Bosons with three-body repulsion on the chain of fused hexagons at filling 1

Each site of the infinite chain of fused hexagons (two legs ABAB…, with rungs between the A sites) holds any number of bosons, n = b†b. An A site (1/2 of all) has 2 leg bonds and 1 rung bond, and a B site has 2 leg bonds.
H = −Σ_leg K_ij − ¼ Σ_rung K_ij + Σ u_i, with K_ij = b_i†b_j + h.c. and u = 2n(n − 1)(n − 2).
Bound e, the lowest energy per site at mean density ⟨n⟩ = 1.

Bounds and percentage ranges are rounded outwards (lower ends down, upper ends up). Gaps and other percentages come from the printed numbers.

Anderson's bound writes H as a sum of overlapping cluster Hamiltonians h, each at least its lowest level. A chemical potential handles the density: replacing u by v = u + n shifts e by 1. Each h conserves N = Σ n, so small N can be diagonalized (levels at or near the minimum are rounded down, to certified floors). For the tail of large N, h is bounded by a sum of one-site floors, since ±K_ij ≤ n_i + n_j.
A leg bond, from A to B, has h = −K₁₂ + (4/9)v₁ + ½v₂. On |0, 2⟩, |1, 1⟩, |2, 0⟩ it is [1, −√2, 0; −√2, 17/18, −√2; 0, −√2, 8/9]. For N = 0…4 the lowest levels are 0, −0.528, −1.0564, −0.958, 0.212. For whole n the floor is (8/9)n³ − (8/3)n² + (11/9)n ≥ 5n − 34/3 on A and n³ − 3n² + 1.5n ≥ 5n − 11 on B, so h ≥ 5N − 67/3, which is at least 2.6666 from N = 5 on.
A rung bond has h = −¼K₁₂ + (1/9)(v₁ + v₂). On |1, 1⟩, |2, 0⟩ (symmetrized) it is [2/9, −1/2; −1/2, 2/9]. For N = 0…4 the lowest levels are 0, −0.139, −0.2778, −0.264, 0.01. For whole n the floor is (2/9)n³ − (2/3)n² + (11/36)n ≥ n − 41/18 on each end, so h ≥ N − 41/9, which is at least 0.4444 from N = 5 on.
So e ≥ −1 − 1.0564 + 1/4 × (−0.2778) ≥ −2.126.

Trial states bound e from above. The best Gutzwiller product of one-site states that was found has probabilities P(0), P(1), … ≈ 0.260, 0.469, 0.260, 0.011, <0.001, … with |⟨b⟩| = 0.94 on A, and 0.282, 0.468, 0.241, 0.009, <0.001, … with |⟨b⟩| = 0.92 on B. From its unrounded amplitudes, on-site energy 0.123 and hopping −1.835 give e ≤ −1.712. Products of clusters of 2 sites, holding 1/2 of the leg bonds, give −1.748. Matrix-product states of bond dimension 2, 4, 8 and 12 give −1.762, −1.807, −1.813 and −1.813.

In the table, a cluster's bonds first have equal weights within a class, each with its share of its ends. Then each u, n and bond gets its own weight. The chemical potential is optimized for every entry. Sectors up to the listed N (lower for a row's smaller clusters) are certified one by one, on symmetric states, which hold the lowest level by Perron–Frobenius. A star is all the bonds at one site. A double star is a bond and every bond that touches it. Gaps from the reweighted bounds to −1.813 are relative to T = 1.90, the size of the hopping energy in the matrix-product state.
clusters | sites | N ≤ | states in the largest sector | e ≥ (equal) | e ≥ (reweighted) | gap | seconds
bonds | 2, 2 | 24 | 25 | −2.126 | −2.126 | 16% | 0.3
stars | 4, 3 | 13 | 308 | −1.933 | −1.915 | 5.4% | 0.9
double stars | 5, 6 | 15 | 2508 | −1.897 | −1.879 | 3.5% | 3
hexagons | 6 | 15 | 3936 | −1.905 | −1.905 | 4.8% | 0.8

Once averaged over the lattice's symmetries, a state has the same ⟨n⟩, ⟨u⟩ and ⟨K⟩ throughout each class, and reweighting exploits that. The optimum of the equally weighted double stars has these uncertified averages:
part | averages | its best share of the class's u or K
α: 1 B site of degree 2 | ⟨n⟩ = 0.96, ⟨u⟩ = 0.067 | 0.72
β: 1 A site of degree 3 | ⟨n⟩ = 1.00, ⟨u⟩ = 0.089 | 0.74
γ: 1 B site of degree 1 | ⟨n⟩ = 0.98, ⟨u⟩ = 0.053 | 0.25
δ: 1 A site of degree 1 | ⟨n⟩ = 1.01, ⟨u⟩ = 0.048 | 0.02
ε: 1 A site of degree 1 | ⟨n⟩ = 1.06, ⟨u⟩ = 0.067 | 0.18
1 leg bond α–β | ⟨K⟩ = 1.76 | 0.45
1 leg bond β–γ | ⟨K⟩ = 1.86 | 0.27
1 rung bond β–δ | ⟨K⟩ = 1.75 | 0.86
1 leg bond α–ε | ⟨K⟩ = 1.90 | 0.24
ζ: 2 A sites of degree 3 | ⟨n⟩ = 1.03, ⟨u⟩ = 0.087 | 0.06
η: 4 B sites of degree 1 | ⟨n⟩ = 0.99, ⟨u⟩ = 0.052 | 0.03
4 leg bonds ζ–η | ⟨K⟩ = 1.89 | 0.04
1 rung bond ζ–ζ | ⟨K⟩ = 1.33 | 0.14
After reweighting, ⟨u⟩ = 0.067 on B sites, ⟨u⟩ = 0.086 on A sites, ⟨K⟩ = 1.85 on leg bonds and ⟨K⟩ = 1.73 on rung bonds. Leaving the weights of n, of u or of the bonds unoptimized gives −1.888, −1.888 or −1.895. With all weights free, also making equivalent sites agree on every P(n) up to n = 4 gives −1.877. Thus −1.877 ≤ e ≤ −1.813, and the Gutzwiller bound is too high by 5.3% to 8.7% of T.

With the hopping scaled by s, using reweighted double stars:
s | e ≥ | Gutzwiller e ≤ | its largest |⟨b⟩|
1/4 | −0.452 | −0.399 | 0.88
1/2 | −0.917 | −0.820 | 0.91
3/4 | −1.394 | −1.259 | 0.92
5/4 | −2.371 | −2.176 | 0.95
3/2 | −2.868 | −2.648 | 0.96
2 | −3.874 (limited by the tail) | −3.612 | 0.97
As e is concave in s, the true hopping energy at s = 1 is at least (−3.874 + 1.813)/1 = −2.061 and at most (−1.813 + 0.452)/0.75 < −1.814.